The Mg–Cl π bond order in MgCl⁺ from energy bounds alone

MgCl⁺ has a bond of 2.12 Å, with z pointing from Mg to Cl. Ĥ is the Coulomb Hamiltonian of 8 electrons (20 more are frozen) in 8 orbitals: 7σ² 8σ² 3π⁴ of Hartree–Fock (RHF) in cc-pVTZ, and the 4 virtual combinations closest to the ANO-RCC-MB space. Its rounded integrals define a finite-basis problem, not the continuum one. Energies are in mEh, with totals counted from E(RHF) = −658.927 Eh. The Fock levels are 7σ −1222 (88% on Cl), 8σ −665 (89% on Cl), 3π −621 (95% on Cl), 9σ −265 (96% on Mg), 4π −129 (95% on Mg) and 10σ 17 (81% on Mg). Percentages are uncertified weights of orbitals on atoms and, below, of vectors in excitations i → a of the RHF determinant (only the largest are listed).

ψ is the lowest of 492 ¹A₁ states (in C₂v), and A is the Mg–Cl π bond order, ½(u†v + v†u) summed over spin, for their atomic p_x orbitals u and v. Operators are projected on these states. Atomic orbitals are the valence ANO-RCC-MB functions, projected on the active orbitals and Löwdin-orthogonalized. Enclose ⟨A⟩ in ψ from the concavity of the lowest energy of Ĥ + λA, using a sharp floor under the second level and these trial states, found anew at each λ in fixed orbitals: Ritz vectors in the Hartree–Fock determinant's Krylov spaces. Bounds are rounded outwards. Widths are taken from the printed bounds; other table entries, intermediate steps and diagnostics use unrounded values.

As exceptions, the worked example's bounds on ⟨A⟩, its δ, each λ* and ratios quoted in the text come from the printed numbers. The Ritz bound U is rounded up, and Temple's L down.

The RHF value is 0.421. A's spectrum lies between A₋ = −1 and A₊ = 1. With ψ as a trial state, the lowest ¹A₁ level of Ĥ + λ(A − 0.42) obeys E₀(λ) ≤ E₀(0) + λ(⟨A⟩ − 0.42). So ⟨A⟩ is enclosed by a Ritz bound U ≥ E₀(0) and Temple's L = E − σ²/(β − E) ≤ E₀(±λ), where E and σ are a trial state's mean energy and spread. β is the second level (at λ = 0, 87% 8σ → 9σ) rounded down, and is proved by an untimed Cholesky factorization after lifting the lowest state. λ is in mEh.

Krylov 6 (6 functions) has U = −11.76. At λ = 20, L = −11.749 − 17.505²/(180 + 11.749) ≈ −13.35, so ⟨A⟩ ≥ 0.42 + (−13.35 + 11.76)/20 ≈ 0.34. At λ = −50, L = −15.986 − 22.207²/(186 + 15.986) ≈ −18.43, so ⟨A⟩ ≤ 0.42 + (−11.76 + 18.43)/50 ≈ 0.56.
λ | E | σ | β | L | ⟨A⟩
−200 | −53.07 | 18.8 | 175 | −54.62 | ≤ 0.64
−100 | −25.09 | 21.6 | 185 | −27.31 | ≤ 0.58
−50 | −15.99 | 22.2 | 186 | −18.43 | ≤ 0.56
−20 | −12.77 | 19.8 | 184 | −14.78 | ≤ 0.58
−10 | −12.15 | 18.6 | 183 | −13.92 | ≤ 0.64
0 | −11.76 | 17.5 | 182 | −13.35 | –
5 | −11.66 | 17.2 | 182 | −13.19 | ≥ 0.13
10 | −11.63 | 17.0 | 181 | −13.14 | ≥ 0.28
20 | −11.75 | 17.5 | 180 | −13.35 | ≥ 0.34
50 | −13.78 | 25.0 | 175 | −17.11 | ≥ 0.31
100 | −23.90 | 42.3 | 162 | −33.54 | ≥ 0.20

Summed over excited states, the uncertified curvature −E₀″(0) is χ = 2×0.128²/195 (87% 8σ → 9σ) + 2×0.422²/257 (93% 3π → 4π) + 2×0.357²/293 (83% 3π → 4π) + … ≈ 0.00259. If the uncertainty δ = U − L(0) = 1.59 and χ stayed constant, ±λ would give a width of 2δ/λ + χλ, which is least, 0.18, at λ* = √(3.18/0.00259) ≈ 35. Of the actual 0.22, rounding aside, about 52% comes from the errors of L, 40% from curvature and the rest from the error of U.

For each trial space, trying round λ in a range set by λ*, the excitation gap and A's spread, and with the width in units of 0.0252, the distance from RHF's 0.4206 to the uncertified true 0.4458:
trial | dimension | ms each | δ | λ* | best λ tried | lower | upper | width
RHF | 1 | <0.1 | 61 | 220 | 100, −200 | −0.6 | A₊ | 63
Krylov 2 | 2 | 0.3 | 15 | 110 | 50, −100 | 0.03 | 0.85 | 33
Krylov 4 | 4 | 0.5 | 2.9 | 47 | ±50 | 0.28 | 0.63 | 14
Krylov 6 | 6 | 0.6 | 1.6 | 35 | 20, −50 | 0.34 | 0.56 | 8.7
Krylov 8 | 8 | 0.8 | 0.77 | 24 | ±20 | 0.37 | 0.51 | 5.6
Krylov 12 | 12 | 1 | 0.043 | 5.8 | ±5 | 0.430 | 0.461 | 1.2
Krylov 16 | 16 | 1 | 0.0072 | 2.4 | ±2 | 0.439 | 0.452 | 0.52

From Krylov 6 to Krylov 16, δ shrinks 220-fold and the width 17-fold. The RHF value, 0.4206, is first excluded by Krylov 12, and Krylov 16 proves that correlation in this space raises ⟨A⟩ by 0.018 to 0.032. Of the uncertified shift, 0.0252, changes of occupation (chiefly 8σ −0.017, 3π −0.014, 9σ +0.011, 4π +0.014 and 10σ +0.009) supply −0.0030. The other 0.0282 is off-diagonal, A_pq times the density matrix, with its largest term from 3π–4π (2×0.454×0.0311 ≈ 0.028).

Varying Mg–Cl, with new orbitals but λ kept near its best value above, Krylov 16 gives:
Mg–Cl | RHF value | β − U | δ | λ | lower | upper
1.80 Å | 0.489 | 232 | 0.0021 | ±2 | 0.5050 | 0.5113
2.12 Å | 0.421 | 194 | 0.0072 | ±2 | 0.439 | 0.452
2.50 Å | 0.325 | 144 | 0.046 | ±5 | 0.336 | 0.372
2.90 Å | 0.226 | 109 | 0.27 | ±10 | 0.196 | 0.290
3.40 Å | 0.128 | 108 | 0.48 | ±10 | 0.05 | 0.19

So ⟨A⟩ falls at each step from 1.80 Å to 3.40 Å.